The low levels of an electron and 7 charges in a centred stretched octahedron

Centre 1 (charge 10) is at (0,0,0); centres 2–5 (charge −1) are at height z = 0, 2 from the z axis, at azimuths 0°, 90°, 180° and 270°; centre 6 (charge −1) is at (0,0,2.5); centre 7 (charge −1) is at (0,0,−2.5). They are held fixed. An electron in ℝ³, at distances r₁, …, r₇ from them, has H = −½Δ − 10/r₁ + 1/r₂ + … + 1/r₇ in atomic units. Which levels lie below −2, and in what order?

Bounds are rounded outwards (lower ones down, upper ones up). Gaps come from the printed bounds.

The point group D₄h makes the sites within {2–5} and {6,7} equivalent. Its 10 symmetry sectors are named here by a function that belongs to each, about the centroid, (s) being the invariant one and φ the azimuth; (x,y) and (xz) are 2-fold. The second level of (s) is called 2(s). One s orbital on each of the 7 sites spans 3×(s), (x,y), (z) and (x²−y²), and the 21 p orbitals span 2×(s), 4×(x,y), 3×(z), (xy), 2×(xz), (x²−y²), (z(x²−y²)) and (sin 4φ).

Charge 10 alone has shells at −50, −25/2 and −50/9, and the others add 2.80 at its site. First-order perturbation theory within each shell is uncertified, and its states, described in brackets, needn't resemble the true ones. Matched to each sector's levels by rank, it puts 1(s) (1s) near −47.20, 1(z) (2p) near −9.715, 2(s) (2s) near −9.700, 1(x,y) (2p) near −9.693, 2(z) (3p) near −2.844, 3(s) (mostly 3s) near −2.834, 1(xz) (3d) near −2.810, 1(xy) (3d) near −2.769, 2(x,y) (3p) near −2.730, 4(s) (mostly 3d) near −2.697 and 1(x²−y²) (3d) near −2.654.

By Birman–Schwinger, the levels below −(2)²/2 are as many as the eigenvalues above 2 of Σ ZᵢPᵢₙ/n, where Zᵢ is site i's charge and Pᵢₙ projects on its shell n of Sturmians (hydrogen orbitals with exponent 2) in the inner product of −½Δ + 2. Past shell N, 0 ≤ 1/n ≤ 1/(N+1). The count is largest with 1/(N+1) for the charge 10 and 0 for the negative ones, and smallest the other way round. The larger count is finite once 10/(N+1) < 2, from N = 5 on. Interval arithmetic gives these numbers of levels in each sector, and of states in all:
N | (s) | (x,y) | (z) | (xy) | (xz) | (x²−y²) | others | states | time
2 | ≥2 | ≥1 | ≥1 | ≥0 | ≥0 | ≥0 | ≥0 | ≥5 | 30 ms
3 | ≥2 | ≥1 | ≥1 | ≥0 | ≥0 | ≥0 | ≥0 | ≥5 | 30 ms
4 | ≥2 | ≥1 | ≥1 | ≥0 | ≥0 | ≥0 | ≥0 | ≥5 | 40 ms
6 | 3–4 | 1–2 | 1–2 | 1 | 1 | 1 | 0 | 10–14 | 0.2 s
8 | 4 | 2 | 2 | 1 | 1 | 1 | 0 | 14 | 0.3 s
So exactly 14 states, not counting spin, lie below −2.

Moving the exponent from 2 until a count changes encloses each level E.
level | N=4 (0.5 s) | N=8 (0.9 s) | N=12 (6.1 s) | functions | last gap/(−E)
1(s) | [−50.1, −38.7] | [−50.0, −43.5] | [−49.5, −45.3] | 395 | 9%
2(s) | [−12.4, −6.9] | [−10.3, −8.4] | [−10.2, −8.9] | 395 | 15%
3(s) | [−5.15, −1.57] | [−3.81, −2.48] | [−3.16, −2.67] | 395 | 18%
4(s) | [−4.17, −1.31] | [−3.28, −2.01] | [−2.97, −2.28] | 395 | 30%
1(x,y) | [−12.5, −7.1] | [−11.5, −8.9] | [−10.5, −9.3] | 616 | 13%
2(x,y) | [−4.47, −1.31] | [−3.31, −2.09] | [−3.22, −2.41] | 616 | 34%
1(z) | [−12.5, −7.1] | [−11.5, −8.9] | [−10.5, −9.4] | 341 | 12%
2(z) | [−4.42, −1.37] | [−3.41, −2.21] | [−3.31, −2.52] | 341 | 31%
1(xy) | [−4.95, −1.71] | [−3.79, −2.49] | [−3.15, −2.68] | 284 | 18%
1(xz) | [−5.10, −1.77] | [−3.82, −2.54] | [−3.18, −2.72] | 517 | 17%
1(x²−y²) | [−5.00, −1.36] | [−3.74, −2.34] | [−3.09, −2.55] | 326 | 21%
Of 47 pairs of levels in different sectors, these columns order 24, 24 and 24. N = 12 proves 1(s) < (1(x,y), 1(z), 2(s), not fully ordered) < (2(z), 2(x,y), 1(xz), 3(s), 1(xy), 1(x²−y²), 4(s), not fully ordered).

The counts are also what Lehmann's method needs. If (H−λ)(H+2) is negative on the span of m independent trial functions of a sector, the top m of its counted levels lie above λ. With Ritz's upper bounds, even-tempered s, p, d and f Gaussians of that symmetry give
1(s) in [−47.2025, −47.1999], 2(s) in [−9.7027, −9.7000], 3(s) in [−2.852, −2.841] and 4(s) in [−2.730, −2.713] (180 functions, 37 s);
1(x,y) in [−9.6941, −9.6925] and 2(x,y) in [−2.761, −2.749] (162 functions, 86 s);
1(z) in [−9.7160, −9.7144] and 2(z) in [−2.8597, −2.8497] (113 functions, 20 s);
1(xy) in [−2.790, −2.772] (54 functions, 13 s);
1(xz) in [−2.831, −2.812] (86 functions, 53 s);
1(x²−y²) in [−2.683, −2.666] (97 functions, 28 s).
Taking the better of each pair of bounds, 1(s) < 1(z) < 2(s) < 1(x,y) < (2(z), 3(s), overlapping) < 1(xz) < 1(xy) < 2(x,y) < 4(s) < 1(x²−y²).

The first excitation, to 1(z), costs between 37.4 and 37.5. Among the pairs of levels in different sectors that the first-order estimate orders, these bounds confirm 46 and reverse none.

With all lengths times 1.5, N = 12 gives 1(s) in [−50.0, −45.4], 1(z) in [−11.9, −10.0], 2(s) in [−11.1, −9.7], 1(x,y) in [−11.9, −10.0], 2(z) in [−4.09, −3.29], 3(s) in [−4.31, −3.52], 1(xz) in [−4.31, −3.53], 1(xy) in [−4.30, −3.51], 2(x,y) in [−4.06, −3.24], 4(s) in [−3.99, −3.18] and 1(x²−y²) in [−4.29, −3.49]. These enclosures don't show that any pair changes order.